Ground-state bootstrap of a soft mode with two components

On the whole of ℝ², with ħ = 1, H = ½(p_x² + p_y²) + V and
  V = 2(x² + y²) − 0.1(x² + y²)² + 2x²y² + 0.25(x² + y²)³ + 0.5x² + xy.
Bound the ground energy E₀ on both sides.

Bounds, including derived ones, are rounded outwards (lower ones down, upper ones up). Widths, growth factors and percentages come from the printed numbers, and keep two significant digits.

Expanded, V = 0.25x⁶ + 0.75x⁴y² + 0.75x²y⁴ + 0.25y⁶ − 0.1x⁴ + 1.8x²y² − 0.1y⁴ + 2.5x² + xy + 2y². The ground state is invariant under (x, y) → (−x, −y). The partial derivatives of V are
  V_x = 1.5x⁵ + 3x³y² + 1.5xy⁴ − 0.4x³ + 3.6xy² + 5x + y
  V_y = 1.5x⁴y + 3x²y³ + 1.5y⁵ + 3.6x²y − 0.4y³ + x + 4y
Stationarity, ⟨[H, O]⟩ = 0, gives
  O = xp_x: ⟨p_x²⟩ = 1.5⟨x⁶⟩ + 3⟨x⁴y²⟩ + 1.5⟨x²y⁴⟩ − 0.4⟨x⁴⟩ + 3.6⟨x²y²⟩ + 5⟨x²⟩ + ⟨xy⟩
  O = yp_y: ⟨p_y²⟩ = 1.5⟨x⁴y²⟩ + 3⟨x²y⁴⟩ + 1.5⟨y⁶⟩ + 3.6⟨x²y²⟩ − 0.4⟨y⁴⟩ + ⟨xy⟩ + 4⟨y²⟩
  O = xp_y − yp_x: 4⟨x³y⟩ − 4⟨xy³⟩ + ⟨x²⟩ − ⟨xy⟩ − ⟨y²⟩ = 0
So E₀ = ⟨ε⟩, with ε = x⁶ + 3x⁴y² + 3x²y⁴ + y⁶ − 0.3x⁴ + 5.4x²y² − 0.3y⁴ + 5x² + 2xy + 4y².

Every state has ⟨O†O⟩ ≥ 0, and the ground state also has ⟨O†[H, O]⟩ ≥ 0, as O cannot lower its energy. For O = ∂_x + W, with a polynomial W, these are ⟨P⟩ ≥ 0 and ⟨N⟩ ≥ 0, where
  P = xV_x + W² − W_x, N = ½V_xx − 2WV_x + 0.5|∇W|², and likewise in the other variables.

From below:
  O = ∂_x + 2.4x + 0.24y + 0.11x³ − 0.04x²y + 0.51xy² − 0.07y³: P₁ = 1.5121x⁶ − 0.0088x⁵y + 3.1138x⁴y² − 0.0562x³y³ + 1.7657x²y⁴ − 0.0714xy⁵ + 0.0049y⁶ + 0.128x⁴ − 0.1392x³y + 6.0288x²y² − 0.0912xy³ − 0.0336y⁴ + 10.43x² + 2.232xy − 0.4524y² − 2.4
  O = ∂_y + 0.21x + 2.1y − 0.04x³ + 0.57x²y + 0.14y³: P₂ = 0.0016x⁶ − 0.0456x⁵y + 1.8249x⁴y² − 0.0112x³y³ + 3.1596x²y⁴ + 1.5196y⁶ − 0.0168x⁴ + 0.0714x³y + 5.994x²y² + 0.0588xy³ + 0.188y⁴ − 0.5259x² + 1.882xy + 7.99y² − 2.1
  ε − 0.492P₁ − 0.507P₂ = 0.2552356x⁶ + 0.0274488x⁵y + 0.5427861x⁴y² + 0.0333288x³y³ + 0.5293584x²y⁴ + 0.0351288xy⁵ + 0.227152y⁶ − 0.3544584x⁴ + 0.0322866x³y − 0.6051276x²y² + 0.0150588xy³ − 0.3787848y⁴ + 0.1350713x² − 0.052318xy + 0.1716508y² + 2.2455
This equals 2.2455 + vᵀGv, where the positive pivots of G's Gaussian elimination show that it is a sum of squares:
  v = (y³, xy², x²y, x³, y, x), G = [0.227152, 0.0175644, 0.19, −0.026, −0.1893924, 0.028; 0.0175644, 0.1493584, 0.0426644, 0.14, −0.0204706, −0.12; 0.19, 0.0426644, 0.2627861, 0.0137244, −0.1825638, −0.012; −0.026, 0.14, 0.0137244, 0.2552356, 0.0281433, −0.1772292; −0.1893924, −0.0204706, −0.1825638, 0.0281433, 0.1716508, −0.026159; 0.028, −0.12, −0.012, −0.1772292, −0.026159, 0.1350713], pivots ≈ 0.23, 0.15, 0.099, 0.12, 0.0064, 1.6×10⁻⁴
Hence E₀ ≥ 2.2455.

Give weight 1 to x and y and weight 3 to each momentum. Both conditions, for all O up to a total weight, and stationarity, for products of two such O, form a semidefinite program in the moments. Its least and greatest ⟨H⟩ bound E₀, and its duals are checked exactly. The width between the bounds is relative to the zero-point energy, E₀ − min V ≈ 2.28.

constraints | free moments | lower | upper | width | seconds
⟨V⟩ with position moments only | 15 | −0.0001 | none | — | 0.02
weight 3, without ⟨O†[H, O]⟩ ≥ 0 | 14 | 2.250 | none | — | 0.03
weight 3 (12 operators) | 19 | 2.250 | 2.41 | 0.070 | 0.05
weight 4 (21 operators) | 34 | 2.2709 | 2.2817 | 0.0047 | 0.09
weight 5 (33 operators) | 52 | 2.27555 | 2.27599 | 1.9×10⁻⁴ | 0.4
weight 6 (51 operators) | 70 | 2.2756653 | 2.2756751 | 4.3×10⁻⁶ | 1
weight 7 (75 operators) | 97 | 2.27566823 | 2.27566826 | 1.3×10⁻⁸ | 3

Trial states give E₀ ≤ 2.289 (Hartree product) and E₀ ≤ 2.27566825 (44 oscillator states a variable). The bootstrap's upper bound passes the first at weight 4.

With constraints left out at weight 4, each bound's distance from the opposite end of the best interval, [2.27566823, 2.27566825], grows by the factor in brackets:

restriction | lower | upper
momenta appear in no product | 2.250 (×5.4) | 2.41 (×22)
⟨O†O⟩ only without momenta | 1.30 (×200) | 2.48 (×34)
⟨O†[H, O]⟩ ≥ 0 only to weight 3, stationarity kept | 2.250 (×5.4) | 2.2830 (×1.2)
⟨O†O⟩ only to weight 3 | 2.250 (×5.4) | 2.41 (×22)
no O of weight 4 acts on y | 2.250 (×5.4) | 2.41 (×22)

The same constraints bound other means. The further columns are uncertified.

mean of | certified at weight 4 | a loose optimum at weight 3, without ⟨O†[H, O]⟩ ≥ 0 | Hartree product state
x² | [0.1931, 0.1958] | 0.20 | 0.19
y² | [0.2087, 0.2124] | 0.22 | 0.21
xy | [−0.0152, −0.0127] | −0.014 | 0 within 10⁻⁴
x⁴ | [0.1094, 0.1165] | 0.12 | 0.11
p_x² | [1.2932, 1.3020] | 1.27 | 1.31

O = −0.58x + y − 0.07x²y + 0.04xy² has zero mean, ⟨O[H, O]⟩ ≤ 0.6487 and ⟨O²⟩ ≥ 0.2808, so E₁ − E₀ ≤ 2.311 (diagonalization gives 2.276). The variance of x is at least 0.193, so the dipole sum rule makes its polarizability at least 4 × 0.193² ≥ 0.148. A Gaussian with variances 0.19 and 0.21 gives E₀ ≤ 2.2923, above the best upper bound by 0.73% of the zero-point energy.